Lower bounds from smaller clusters, for t p K⁻ π⁻

Four point charges move in continuous three-dimensional space, with H = Σ pᵢ²/2mᵢ + Σᵢ<ⱼ qᵢqⱼ/rᵢⱼ and ħ = 1. Particles 1 to 4 are t, p, K⁻, π⁻, with charges +1, +1, −1, −1 and masses 26.58, 8.88, 4.672, 1.321 in muon masses, so that energies are in muonic hartree. Only Coulomb forces act, and nothing decays. E is the bottom of the spectrum, at zero total momentum. Labels such as 13 name groups of particles. Bound E by splitting H.

Bounds are rounded outwards (lower ones down, upper ones up), with each ν in the sums over pairs rounded down. Gaps, and percentages of them, come from the printed numbers.

If H is split into pieces, E is at least the sum of their ground energies. An attraction −g/r with kinetic energy νk²/2, where the momentum k is conjugate to the separation, has the ground energy −g²/(2ν). An isolated pair has ν = 1/mᵢ + 1/mⱼ:
attracting pairs | g | ν | energy alone
13 | 1 | 1/26.58 + 1/4.672 | −1.987
14 | 1 | 1/26.58 + 1/1.321 | −0.6292
23 | 1 | 1/8.88 + 1/4.672 | −1.531
24 | 1 | 1/8.88 + 1/1.321 | −0.5750

Drop the repulsions (12, 34) and divide each particle's kinetic energy equally among its attractions. Rounded down, the pairs get ν₁₃ = 0.1258; ν₁₄ = 0.3973; ν₂₃ = 0.1633; ν₂₄ = 0.4348, so E ≥ −½[1/0.1258 + 1/0.3973 + 1/0.1633 + 1/0.4348] ≥ −9.4449. Better, particle 1 gives all to 13; 2 gives all to 23; 3 gives 0.68 to 13 and 0.32 to 23; 4 gives 0.5 to 14 and 0.5 to 24. Then ν₁₃ = 0.1831; ν₁₄ = ν₂₄ = 0.3785; ν₂₃ = 0.1811, and E ≥ −½[1/0.1831 + 2 × 1/0.3785 + 1/0.1811] ≥ −8.1337.

At zero total momentum p₁ can be eliminated, and any combination Σcₙpₙ with cⱼ − cᵢ = 1 (and c₁ = 0) is conjugate to the separation of i and j. A semidefinite program picks
k₁₃ = 0.437p₂ + p₃ + 0.235p₄, ν₁₃ = 0.21
k₁₄ = 0.112p₂ + 0.052p₃ + p₄, ν₁₄ = 0.449
k₂₃ = −0.605p₂ + 0.395p₃ − 0.192p₄, ν₂₃ = 0.251
k₂₄ = −0.163p₂ − 0.042p₃ + 0.837p₄, ν₂₄ = 0.462
To three decimals, Σνk² is 0.15p₂² + 0.251p₃² + 0.794p₄² + 0.075p₂·p₃ + 0.076p₂·p₄ + 0.075p₃·p₄, and twice the kinetic energy is 0.15p₂² + 0.252p₃² + 0.795p₄² + 0.075p₂·p₃ + 0.075p₂·p₄ + 0.075p₃·p₄. Unrounded, the latter minus the former is positive semidefinite. So E ≥ −½[1/0.21 + 1/0.449 + 1/0.251 + 1/0.462] ≥ −6.5689.

A triple can also keep part of a repulsion. Each takes a positive part of the kinetic form, which fixes its three ν (rounded here, with their shares of the isolated values; the rest of each is spent in triples that lack that pair). Its energy is at least inf (hφ)/φ for its Hamiltonian h and any φ > 0 (Barta). Here log φ is a polynomial of 255 terms in compactified distances, and Bernstein expansions verify the infimum. With optimized shares:
134: potential −0.38/r₁₃ − 0.68/r₁₄ + 0.6/r₃₄, with ν₁₃ = 0.09335 (37%), ν₁₄ = 0.28862 (36%), ν₃₄ = 0.17728 (18%). Its pair 14 alone would have −0.8011, and the triple is above −0.80765.
234: potential −0.26/r₂₃ − 0.55/r₂₄ + 0.4/r₃₄, with ν₂₃ = 0.09050 (28%), ν₂₄ = 0.32963 (38%), ν₃₄ = 0.12365 (13%). Its pair 24 alone would have −0.4588, and the triple is above −0.46164.
123: potential −0.62/r₁₃ − 0.74/r₂₃ + 0.81/r₁₂, with ν₁₃ = 0.1566 (62%), ν₂₃ = 0.2231 (68%), ν₁₂ = 0.0168 (11%). Its pair 13 alone would have −1.227, and the triple is above −1.23918.
124: potential −0.32/r₁₄ − 0.45/r₂₄ + 0.19/r₁₂, with ν₁₄ = 0.3662 (46%), ν₂₄ = 0.4025 (46%), ν₁₂ = 0.0014 (0.93%). Its pair 24 alone would have −0.2516, and the triple is above −0.36653.
So E ≥ −0.80765 − 0.46164 − 1.23918 − 0.36653 ≥ −2.8750.

Alternatively, keep all six forces. At each distance R of its nuclei, a hydrogen molecule's electrons lie above the clamped curve W(R), which includes 1/R and is bounded below separately. Let −ε(s) be the resulting lower bound on the nuclear motion sk²/2 + W, so that ε(0) = 1.1746. Let 3 and 4 play the molecule's electrons, with an inverse mass of at least a = 0.214, and keep only the relative motion of 1 and 2, whose inverse masses, rounded down, add up to ν = 0.15022. Scaling gives s = ν/a ≥ 0.7, and E ≥ −ε/a = −1.0118/0.214 ≥ −4.7281. Better, give a share θ of the whole potential to this molecule, with a = 0.214, and the rest to a second, of opposite charges, in which 1 and 2 play the electrons, with inverse mass b = 0.03762. What is left lets the nuclei vibrate with s = (0.15022 − 2b)/a ≥ 0.35 and (0.971 − 2a)/b ≥ 14. So E ≥ −1.0352θ²/a − 1.0118(1 − θ)²/b, whose maximum, near θ = 0.848, is at least −4.1000. The value ε = 1.0118 isn't set by the well, but is all that is proved about W beyond R = 170.

From above, 200 correlated Gaussians give E ≤ −2.5753, in ball arithmetic. Relative to that energy:
pieces | E ≥ | gap | seconds
pairs, equal shares | −9.4449 | 267% | –
pairs, tuned shares | −8.1337 | 216% | –
pairs, mixed momenta | −6.5689 | 155% | 0.06
triples | −2.8750 | 12% | 99
one hydrogen molecule | −4.7281 | 84% | –
two hydrogen molecules | −4.1000 | 59% | –
Thus −2.8750 ≤ E ≤ −2.5753, from the row for triples. Triples close 92% of the gap that pairs leave.

The rest is uncertified. The triples' own trial energies add up to −2.8502, so up to about 8.3% of their gap comes from bounding them, and the rest from the splitting. With the repulsions dropped, the best triples would give about −6.34. In the Gaussian state the repulsion is 0.896 (12) and 0.698 (34), or 40% of the pairs' gap of 3.9936. Each triple's mean in that state exceeds its bound. The last column is the loss, relative to |E|, of the best splitting without that triple and its copies.
triple | mean | excess, over all copies | loss without it
134 | −0.72064 | 0.08701 | 17%
234 | −0.35692 | 0.10472 | 12%
123 | −1.19409 | 0.04509 | 61%
124 | −0.30373 | 0.06280 | 7.7%

The relaxations' optimal ⟨1/r⟩, beside the Gaussian state's:
pairs | coupling | pairs' optimum | triples' optimum | Gaussians
12 | +1 | dropped | 0.88 | 0.896
13 | −1 | 4.76 | 3.1 | 3.74
14 | −1 | 2.23 | 1.1 | 0.750
23 | −1 | 3.98 | 1.7 | 1.12
24 | −1 | 2.16 | 1.2 | 1.14
34 | +1 | dropped | 0.50 | 0.698